Bottom of the lowest band, from local energies, in a face-centred cubic lattice with space group Fm3̄m

A particle in the infinite continuum has H = −∇² + V, where

V = 2.5 C₁ − C₂
C₁ = cos x cos y cos z
C₂ = cos 3x cos y cos z + cyclic

Lengths are in units of a/2π and energies of (2πħ/a)²/2m, for a cube of side a. Reciprocal vectors G = (h, j, l) have integer entries that are all even or all odd, and |G|² = h² + j² + l². Bound the least energy E₀, which is measured from V's mean. “+ cyclic” adds the two images, under x → y → z → x, of all the terms before it in its sum.

Bounds are rounded outwards (lower ones down, upper ones up). Percentages come from the printed numbers.

Term by term V ≥ −(2.5×1 + 1×3) = −5.5, and subdividing the cell proves V ≥ v = −2.01. To improve on E₀ ≥ −2.01, write H = (∇ + ∇S)†·(∇ + ∇S) + ε, with S real and periodic. Here ε = V + ∇²S − |∇S|² is the local energy of exp(−S). The first term is nonnegative and annihilates exp(−S), so min ε ≤ E₀ ≤ max ε (Barta).

Build S from C₁ and C₂. Each symmetrized wave C below has −∇²C = tC, so its coefficient in ∇Cᵢ·∇Cⱼ is that in CᵢCⱼ times (tᵢ + tⱼ − t)/2.

wave | t | size at most
C₁ | 3 | 1
C₂ | 11 | 3
C₃ = cos 2x + cos 2y + cos 2z | 4 | 3
C₄ = cos(2x + 2y) + cos(2x − 2y) + cyclic | 8 | 6
C₅ = cos 2x cos 2y cos 2z | 12 | 1
C₆ = cos 4x + cos 4y + cos 4z | 16 | 3
C₇ = cos 4x cos 2y + cos 4x cos 2z + cyclic | 20 | 6
C₈ = cos 4x cos 2y cos 2z + cyclic | 24 | 3
C₉ = cos(4x + 4y) + cos(4x − 4y) + cyclic | 32 | 6
C₁₀ = cos 6x + cos 6y + cos 6z | 36 | 3
C₁₁ = cos 4x cos 4y cos 2z + cyclic | 36 | 3
C₁₂ = cos 6x cos 2y + cos 6x cos 2z + cyclic | 40 | 6
C₁₃ = cos 6x cos 2y cos 2z + cyclic | 44 | 3

C₁² = 1/8 + (1/8) C₃ + (1/16) C₄ + (1/8) C₅, so |∇C₁|² = 3/8 + (1/8) C₃ − (1/16) C₄ − (3/8) C₅
C₁C₂ = (1/8) C₃ + (1/8) C₄ + (3/8) C₅ + (1/8) C₆ + (1/8) C₇ + (1/8) C₈, so ∇C₁·∇C₂ = (5/8) C₃ + (3/8) C₄ + (3/8) C₅ − (1/8) C₆ − (3/8) C₇ − (5/8) C₈
C₂² = 3/8 + (1/4) C₃ + (3/16) C₄ + (3/4) C₅ + (1/4) C₇ + (1/2) C₈ + (1/8) C₉ + (1/8) C₁₀ + (1/4) C₁₁ + (1/8) C₁₂ + (1/8) C₁₃, so |∇C₂|² = 33/8 + (9/4) C₃ + (21/16) C₄ + (15/4) C₅ + (1/4) C₇ − (1/2) C₈ − (5/8) C₉ − (7/8) C₁₀ − (7/4) C₁₁ − (9/8) C₁₂ − (11/8) C₁₃

For S = s₁C₁ + s₂C₂, ε has mean −0.375 s₁² − 4.125 s₂², and its terms include C₁ times 2.5 − 3 s₁ and C₂ times −1 − 11 s₂.

The coefficients 5/6 and −1/11 would make ∇²S cancel V. Tuned for a term-by-term estimate, S = 0.7 C₁ − 0.091 C₂ gives
ε = −0.217909125 + 0.4 C₁ + 0.001 C₂ − 0.00025725 C₃ + 0.0675311875 C₄ + 0.20047125 C₅ − 0.015925 C₆ − 0.04984525 C₇ − 0.0754845 C₈ + 0.005175625 C₉ + 0.007245875 C₁₀ + 0.01449175 C₁₁ + 0.009316125 C₁₂ + 0.011386375 C₁₃.
The waves add up to at most 1.7691 in size, so E₀ ≥ −1.988.

Tuned for the true minimum, S = 0.58 C₁ − 0.084 C₂ gives
ε = −0.155256 + 0.76 C₁ − 0.076 C₂ + 0.002974 C₃ + 0.048304 C₄ + 0.13623 C₅ − 0.01218 C₆ − 0.038304 C₇ − 0.057372 C₈ + 0.00441 C₉ + 0.006174 C₁₀ + 0.012348 C₁₁ + 0.007938 C₁₂ + 0.009702 C₁₃.
At (0, 0, π), ε ≈ −0.532, and subdivision proves −0.545 ≤ ε ≤ 0.54 everywhere.

Since min ε is concave in S, it can be maximized numerically, and then proved by subdivision. The listed waves join S in order of their terms' sizes in the last ε above. The shortfall is measured from the upper end of −0.2808 ≤ E₀ ≤ −0.2807, which Ritz's method and a Schur complement give in 863 fully symmetric functions (the ground state is positive, so it has that symmetry).

waves in S | rounded coefficients of C₁, C₂ | E₀ ≥ | relative shortfall | time
C₁ and C₂ | 0.58, −0.084 | −0.545 | 94% | 3.7 s
+ C₄, C₇ | 0.67, −0.079 | −0.449 | 60% | 0.6 s
+ C₅, C₈, C₁₂ | 0.76, −0.085 | −0.349 | 24% | 0.7 s
+ C₃, C₆, C₉, C₁₀, C₁₁, C₁₃ | 0.73, −0.099 | −0.320 | 14% | 0.9 s

The dual of the first row minimizes the energy over densities subject only to the uncertainty relation ⟨−∇²⟩ ≥ (9/4) ⟨C₁⟩²/⟨3/8 + (1/8) C₃ − (1/16) C₄ − (3/8) C₅⟩ and those for other mixtures of C₁ and C₂. These means are uncertified:

mean of | relaxed density | ground state
C₁ | −0.32 | −0.19
C₂ | 0.031 | 0.057
−∇² | 0.29 | 0.26

Second-order perturbation theory gives −2.5²×(1/8)/3 − 1²×(3/8)/11 ≈ −0.2945, which is provably too low, by about 4.9% of |E₀|.